The equation of state of the infinite-U Hubbard model on the plaquette ladder

Spin-½ electrons move on an infinite one-dimensional lattice with sites A, B, C and D in each cell, and the operators c are projected so that no site is doubly occupied. Each cell's bonds, with the far end's cell offset in brackets, are of three types:
  α (in plaquettes): A–B, C–D, with t = 1
  β (in plaquettes): A–C, B–D, with t = 1
  γ (between plaquettes): B–A(1), D–C(1), with t = 0.3
Each site has three bonds.

  H = −Σ_bonds t T_ij,

with T_ij = Σ_σ (c†_iσ c_jσ + h.c.) and n_i = n_i↑ + n_i↓. Let e(n) be the ground-state energy per site at n electrons per site. What do bounds on it prove about the chemical potential, the charge gap at n = 1/2 and phase separation?

Bounds are rounded outwards (lower ones down, upper ones up), and the lines' intercepts down; a tiny safety margin can shift even round values. Percentages come from the printed numbers.

Lower bounds come from Anderson's argument. In a symmetry-averaged state equivalent terms have equal means, so one cell of H − μ Σ n_i has the same mean as any cluster operator h with the same total coefficient for each type of term. That mean is at least the lowest level of h over all particle numbers. All sites are equivalent. The coefficients are optimized on the sites A0 B0 C0 D0 A1, and then on A0 B0 C0 D0 A1 B1 C1 D1 A2 C2, there with T_ij and S_i·S_j allowed on further pairs (S_i the spin at i), in 8 s a point. Sites are named by position, so B1 is site B of cell 1. Upper bounds are from matrix-product states of bond dimension up to 56. The gap between the two is given relative to the energy that the upper bound gains over uncorrelated sites, filled at random. These have energy 0.

At n = 1/2, with sites numbered from 1 as listed, the coefficients on five sites, at μ = 0.18, round to
  h = −1.48 T_12 − 0.52 T_34 − 0.52 T_13 − 1.48 T_24 − 0.6 T_25 − 0.18 n_1 − 0.17 n_2 − 0.19 n_3 − 0.18 n_4.
With 0, 1, 2, … electrons the lowest levels are about 0.00, −2.46, −3.309, −3.304, −2.84, −0.72. The proved minimum gives e ≥ [−3.3089 + 0.18 × 2]/4 ≥ −0.7373. A separate certificate, not shown, has less rounded coefficients, and its own minimum over all particle numbers gives −0.7367.

The table's other lower bounds, including all those on 10 sites, come from separate certificates that are not shown. Unless stated otherwise, what follows uses the better lower bound in each row. Each certificate holds at every density, as a line of slope μ below e(n).
n | lower bound, 5 sites | lower bound, 10 sites | upper bound | gap | the better bound's line
1/8 | −0.2876 | −0.2822 | −0.2773 | 1.8% | −0.0241 − 2.065n
1/4 | −0.5341 | −0.5162 | −0.5122 | 0.78% | −0.1577 − 1.434n
3/8 | −0.6860 | −0.6395 | −0.6318 | 1.2% | −0.3594 − 0.747n
1/2 | −0.7367 | −0.7150 | −0.7140 | 0.14% | −0.6545 − 0.121n
7/12 | −0.6940 | −0.6514 | −0.6475 | 0.60% | −1.1158 + 0.796n
5/8 | −0.6576 | −0.6176 | −0.6141 | 0.57% | −1.1351 + 0.828n
3/4 | −0.5258 | −0.5080 | −0.5072 | 0.16% | −1.3045 + 1.062n
5/6 | −0.3834 | −0.3632 | −0.3582 | 1.4% | −1.9391 + 1.891n
7/8 | −0.2876 | −0.2813 | −0.2763 | 1.8% | −2.0506 + 2.022n
Exactly, e(0) = 0.

Since e is convex, its slopes on either side of n lie between those of any chords to a lower and a higher density. The best chords give:
  n = 1/8: μ ≥ (−0.2822 − 0)/0.125 ≥ −2.26 and μ ≤ (−0.5122 + 0.2822)/0.125 ≤ −1.84
  n = 1/4: μ ≥ (−0.5162 + 0.2773)/0.125 ≥ −1.92 and μ ≤ (−0.6318 + 0.5162)/0.125 ≤ −0.92
  n = 3/8: μ ≥ (−0.6395 + 0.5122)/0.125 ≥ −1.02 and μ ≤ (−0.7140 + 0.6395)/0.125 ≤ −0.59
  n = 1/2: μ ≥ (−0.7150 + 0.6318)/0.125 ≥ −0.67 and μ ≤ (−0.6141 + 0.7150)/0.125 ≤ 0.81
  n = 7/12: μ ≥ (−0.6514 + 0.7140)/(1/12) ≥ 0.75 and μ ≤ (−0.5072 + 0.6514)/(1/6) ≤ 0.87
  n = 5/8: μ ≥ (−0.6176 + 0.7140)/0.125 ≥ 0.77 and μ ≤ (−0.5072 + 0.6176)/0.125 ≤ 0.89
  n = 3/4: μ ≥ (−0.5080 + 0.6141)/0.125 ≥ 0.84 and μ ≤ (−0.3582 + 0.5080)/(1/12) ≤ 1.80
  n = 5/6: μ ≥ (−0.3632 + 0.5072)/(1/12) ≥ 1.72 and μ ≤ (−0.2763 + 0.3632)/(1/24) ≤ 2.09
  n = 7/8: μ ≥ (−0.2813 + 0.3582)/(1/24) ≥ 1.84
The charge gap at n = 1/2, the jump of the slope, is at most 0.81 + 0.67 = 1.48. Chords cannot show that it is positive.

If two densities coexist, e is linear between them. That rules out these pairs, and any that enclose them:
  0 and 1/4: mixed with weights 1/2 and 1/2, they have energy at least −0.2581, but e(1/8) ≤ −0.2773;
  1/8 and 3/8: mixed with weights 1/2 and 1/2, they have energy at least −0.4609, but e(1/4) ≤ −0.5122;
  1/4 and 1/2: mixed with weights 1/2 and 1/2, they have energy at least −0.6156, but e(3/8) ≤ −0.6318;
  3/8 and 7/12: mixed with weights 2/5 and 3/5, they have energy at least −0.6467, but e(1/2) ≤ −0.7140;
  1/2 and 3/4: mixed with weights 1/2 and 1/2, they have energy at least −0.6115, but e(5/8) ≤ −0.6141;
  5/8 and 5/6: mixed with weights 2/5 and 3/5, they have energy at least −0.4650, but e(3/4) ≤ −0.5072;
  3/4 and 7/8: mixed with weights 1/3 and 2/3, they have energy at least −0.3569, but e(5/6) ≤ −0.3582.

At a given μ the density minimizes e − μn. A line a + sn and a trial value Φ of e − μn then require a + (s − μ)n ≤ Φ.
  At μ = −1 the state with n = 1/4 reaches −0.2622, so n ≥ (−0.2622 + 0.1577)/(−1.434 + 1) ≥ 0.24 and n ≤ (−0.2622 + 0.3594)/(−0.747 + 1) ≤ 0.39.
  At μ = −0.5 the state with n = 1/2 reaches −0.4640, so n ≥ (−0.4640 + 0.3594)/(−0.747 + 0.5) ≥ 0.42 and n ≤ (−0.4640 + 0.6545)/(−0.121 + 0.5) ≤ 0.51.
  At μ = 0.5 the state with n = 1/2 reaches −0.9640, so n ≥ (−0.9640 + 0.6545)/(−0.121 − 0.5) ≥ 0.49 and n ≤ (−0.9640 + 1.1158)/(0.796 − 0.5) ≤ 0.52.
  At μ = 1 the state with n = 3/4 reaches −1.2572, so n ≥ (−1.2572 + 1.1351)/(0.828 − 1) ≥ 0.70 and n ≤ (−1.2572 + 1.3045)/(1.062 − 1) ≤ 0.77.